Building the Kantorovich potential of five electrons on 10 sites of a simple cubic lattice

A finite lattice model has five electrons, at most two per site. The sites are A (1,0,0), B (2,0,0), C (3,0,0), D (0,1,0), E (1,1,0), F (2,1,0), G (3,1,0), H (1,2,0), J (3,2,0), K (2,1,1). The softened Coulomb pair energy 200/√(r² + 1) is rounded to w = 141, 115, 100, 89, 82, 67, 63, 60 at squared distances r² = 1, 2, 3, 4, 5, 8, 9, 10. A pair on one site has w = 200. The mean occupations are ρ = A 0.4, B 0.6, C 0.2, D 0.3, E 0.4, F 0.6, G 0.6, H 0.6, J 0.6, K 0.7. A plan is a mixture of configurations (lists of occupied sites) with these means, and V is the least mean repulsion of any plan. No quantum state with these occupations has less.

The pair energies are
    A   B   C   D   E   F   G   H   J   K
A 200 141  89 115 141 115  82  89  67 100
B     200 141  82 115 141 115  82  82 115
C         200  60  82 115 141  67  89 100
D             200 141  89  63 115  60  82
E                 200 141  89 141  82 115
F                     200 141 115 115 141
G                         200  82 141 115
H                             200  89 100
J                                 200 100
K                                     200

Given any potential u on the sites, call a configuration's repulsion minus its sum of u its net energy. If c is the lowest of the 1452 net energies, averaging gives V ≥ c + Σ u_i ρ_i. Start from the potential of ρ less the one unit of charge nearest the site (its own first), rounded: u = A 391, B 431, C 375, D 326, E 452, F 502, G 427, H 374, J 365, K 431. The lowest is ACFHJ, with c = 950 − 391 − 375 − 502 − 374 − 365 = −1057, so V ≥ −1057 + 2071.1 = 1014.1.

If every lowest configuration has at most k electrons in a set S, but ρ(S) > k, raising u on S by δ gains δ(ρ(S) − k), until a fuller configuration ties. Each step scans many sets for an S with a large gain. It lists the configurations that are lowest, then one that ties with them soonest and its present net energy.
1. S = DG has ρ = 0.9 but gets none from ACFHJ. BDFJK has 1 there, at 1007 − 431 − 326 − 502 − 365 − 431 = −1048, so δ = 9. Now u = (391, 431, 375, 335, 452, 502, 436, 374, 365, 431), c = −1057, V ≥ 1022.2.
2. S = GJ has ρ = 1.2 but gets 1 from ACFHJ, BDFJK, CDFJK. BDEGJ has 2 there, at 970 − 431 − 335 − 452 − 436 − 365 = −1049, so δ = 8. Now u = (391, 431, 375, 335, 452, 502, 444, 374, 373, 431), c = −1065, V ≥ 1023.8.
3. S = AEK has ρ = 1.5 but gets 1 from ACFHJ, BDEGJ, BDFJK, CDFJK. BEGHK has 2 there, at 1069 − 431 − 452 − 444 − 374 − 431 = −1063, so δ = 2. Now u = (393, 431, 375, 335, 454, 502, 444, 374, 373, 433), c = −1067, V ≥ 1024.8.
4. S = AGJK has ρ = 2.3 but gets 2 from ACFHJ, BDEGJ, BDFJK, BEGHK, CDFJK. AEGJK has 4 there, at 1032 − 393 − 454 − 444 − 373 − 433 = −1065, so δ = 2/2 = 1. Now u = (394, 431, 375, 335, 454, 502, 445, 374, 374, 434), c = −1069, V ≥ 1025.1.

The lowest configurations can now be mixed into ρ, and such a plan attains the bound:
probability | configuration | repulsion | sum of u
0.2 | ACFHJ | 89 + 115 + 89 + 67 + 115 + 67 + 89 + 115 + 115 + 89 = 950 | 2019
0.2 | AFGHK | 115 + 82 + 89 + 100 + 141 + 115 + 141 + 82 + 115 + 100 = 1080 | 2149
0.2 | BDFJK | 82 + 141 + 82 + 115 + 89 + 60 + 82 + 115 + 141 + 100 = 1007 | 2076
0.2 | BEGHK | 115 + 115 + 82 + 115 + 89 + 141 + 115 + 82 + 115 + 100 = 1069 | 2138
0.1 | BDEGJ | 82 + 115 + 115 + 82 + 141 + 63 + 60 + 89 + 82 + 141 = 970 | 2039
0.1 | BEGJK | 115 + 115 + 82 + 115 + 89 + 82 + 115 + 141 + 115 + 100 = 1069 | 2138
Hence V = 0.2·950 + 0.2·1080 + 0.2·1007 + 0.2·1069 + 0.1·970 + 0.1·1069 = 1025.1, which is 442.64 below the mean field, ½Σ_ij w_ij ρ_i ρ_j = 1467.74. Relative to that 442.64, the gap was 2.5% initially, 0.66% after step 1, 0.29% after step 2 and 0.068% after step 3.

Since c doesn't depend on ρ, the same u is a tangent bound for every other density:
charge moved | tangent bound | exact | an optimal plan
0.2 from B to J | 1025.1 − 0.2·57 = 1013.7 | 1018.6 | 0.3 BEGHJ + 0.2 AFGHK + 0.2 CDFJK + 0.1 AEGJK + 0.1 AFHJK + 0.1 BDFJK
0.2 from E to H | 1025.1 − 0.2·80 = 1009.1 | 1013.3 | 0.2 ACFHJ + 0.2 AFGHK + 0.2 BDFJK + 0.1 BDGHK + 0.1 BEGHJ + 0.1 BEGHK + 0.1 BGHJK
0.4 from J to A | 1025.1 + 0.4·20 = 1033.1 | 1051.9 | 0.2 ABFHJ + 0.2 ACFHK + 0.2 BDEGK + 0.1 ABEGH + 0.1 ABGHK + 0.1 ADFGK + 0.1 AEFGK
0.6 from F to J | 1025.1 − 0.6·128 = 948.3 | 970.7 | 0.2 ACHJK + 0.2 AGHJK + 0.2 BEGHJ + 0.1 BDEGJ + 0.1 BDGJK + 0.1 BDJJK + 0.1 BEJJK